Slicing a valley into transverse oscillators

A particle in two dimensions has H = −∇² + V with V = 3x⁴ + 2x² + (4x⁴ + 1)²y² (ħ²/2m = 1). E₀ is its lowest energy. Bound E₀ from below by solving for y at fixed x, and from above by a trial state.

Bounds are rounded outwards (lower ones down, upper ones up). Gaps and percentages come from the rounded numbers as printed.

At fixed x the y oscillator has energy at least 4x⁴ + 1. So E₀ is at least the lowest level of a particle on the line, for which now V = 7x⁴ + 2x² + 1. Its ground state is even, so work on x > 0. For real W(x), integrating ‖ψ′ + Wψ‖² by parts gives H = A†A + U, with A = d/dx + W and U = V + W′ − W² (W(0) = 0 leaves no boundary term). As A†A ≥ 0, E₀ ≥ inf U, and a number lies under U if the difference can be written with no negative term.

With W = ax, U = 7x⁴ + (2 − a²)x² + a + 1, and inf U is largest near a = 2.26. For W = 2x,
  W′ = 2 and W² = 4x²
  U = 7x⁴ − 2x² + 3
  U − 20/7 = 7x⁴ − 2x² + 1/7 = 7(x² − 1/7)² ≥ 0
so E₀ ≥ 20/7 > 2.85.

With W = bx² + ax, U = (7 − b²)x⁴ − 2abx³ + (2 − a²)x² + 2bx + a + 1, and inf U is largest near a = 2.20 and b = 0.794. For W = 4x²/5 + 11x/5,
  W′ = 8x/5 + 11/5 and W² = 16x⁴/25 + 88x³/25 + 121x²/25
  U = 159x⁴/25 − 88x³/25 − 71x²/25 + 8x/5 + 16/5
  U − 16/5 = 159x⁴/25 − 88x³/25 − 71x²/25 + 8x/5 = x(x − 3/5)²(159x/25 + 391/1000) + (3721/1000)x(x − 191/305)² ≥ 0
so E₀ ≥ 16/5 = 3.2.

Upper bound, in the plane. Under ψ², let x and y be independent Gaussians with variances α and β, and means 0. The Gaussian has ⟨H⟩ = 1/(4α) + 1/(4β) + 9α² + 2α + β(1680α⁴ + 24α² + 1), and α = 1/8 and β = 1/3 give E₀ ≤ 2 + 3/4 + 25/64 + 457/768 = 2869/768 < 3.74.

So 3.20 ≤ E₀ ≤ 3.74, a gap of 15% of the zero-point energy. Numerically (uncertified) E₀ ≈ 3.490. On the same scale the lower bounds 2.85 and 3.20 miss it by 18% and 8.3%, and the upper by 7.2%. The problem on the line has its level near 3.389, so slicing causes 35% of the best lower bound's miss.